Thermal magnetization of the spin-½ transverse-field Ising antiferromagnet on the prismatic pentagonal lattice with two types of bond at T = 8

The infinite prismatic pentagonal lattice has sites A, B and C in each cell (x,y). With a bare letter meaning cell 0, the bonds of type 1 are the translates of A–C(0,−1), B–C and C–C(1,0); those of type 2 are the translates of A–B and A–B(−1,0). Each site has Pauli matrices X, Y, Z, and H is the sum of XᵢXⱼ over bonds of type 1, (1/2) XᵢXⱼ over bonds of type 2 and −2 Zᵢ over sites. Bound ⟨Z₁⟩, where spin 1 is on A, in any equilibrium state at temperature T = 8 that has all of H's symmetries.

Bounds are rounded outwards (lower ones down, upper ones up), unless marked "about". Gaps come from the printed numbers.

In equilibrium no local operator a can lower the free energy, which gives the energy–entropy balance ⟨a†[H,a]⟩/T ≥ ⟨a†a⟩ ln(⟨a†a⟩/⟨aa†⟩). The right side is convex, and so at least its tangent (1 + t)⟨a†a⟩ − c⟨aa†⟩ whenever c ≥ eᵗ.

Number the nearby sites 2 = C(0,−1), 3 = B, 4 = B(−1,0), 5 = B(0,−1), 6 = C(1,−1), 7 = C(−1,−1). Then [H, X₁] = −4iY₁ and [H, Z₁] = −2iY₁X₂ − iY₁X₃ − iY₁X₄, and so on. Symmetry, with complex conjugation, reduces the averages needed below to m₁ = ⟨Z₁⟩, m₂ = ⟨X₁X₂⟩ and m₃ = ⟨X₁X₃⟩. Each inequality is scaled to whole numbers.

For a lower bound:
a = X₁ + iY₁ has ⟨a†a⟩ = 2 − 2m₁, ⟨aa†⟩ = 2 + 2m₁ and ⟨a†[H,a]⟩ = −8 + 8m₁ − 2m₂ − 2m₃, and with t = −1/8, c = 23/26 gives −51 + 235m₁ − 13m₂ − 13m₃ ≥ 0.
As no m exceeds 1 in size, m₁ ≥ 5/47, about 0.106.

For an upper bound:
a = X₁ − iY₁ has ⟨a†a⟩ = 2 + 2m₁, ⟨aa†⟩ = 2 − 2m₁ and ⟨a†[H,a]⟩ = 8 + 8m₁ − 2m₂ − 2m₃, and with t = 1/2, c = 5/3 gives 16 − 64m₁ − 3m₂ − 3m₃ ≥ 0.
As no m exceeds 1 in size, m₁ ≤ 11/32, about 0.344.

Imposing this for every a on k connected sites, at 12 equally spaced t up to ±0.6875, with stationarity and positive density matrices on k + 1 sites, is a semidefinite program. Gaps are relative to the last interval's midpoint, 0.242.
k | shapes of k sites | unknown averages | m₁ ≥ | m₁ ≤ | gap | time
1 | 2 | 11 | 0.159 | 0.313 | 64% | 0.1 s
2 | 3 | 55 | 0.226 | 0.254 | 12% | 0.3 s
3 | 5 | 405 | 0.234 | 0.250 | 6.6% | 7 s

At k = 3, the range is [−0.966, 0.965] without the balance inequalities, [0.234, 0.372] with only the negative t, [0.186, 0.250] with only the positive t, and [0.232, 0.250] with four t up to ±0.5625. Leaving out stationarity gives [0.229, 0.253]. At other temperatures, with the t spaced to suit, it is [0.061, 0.063] at T = 32, [0.122, 0.126] at T = 16, [0.409, 0.472] at T = 4 and [0.612, 0.761] at T = 2.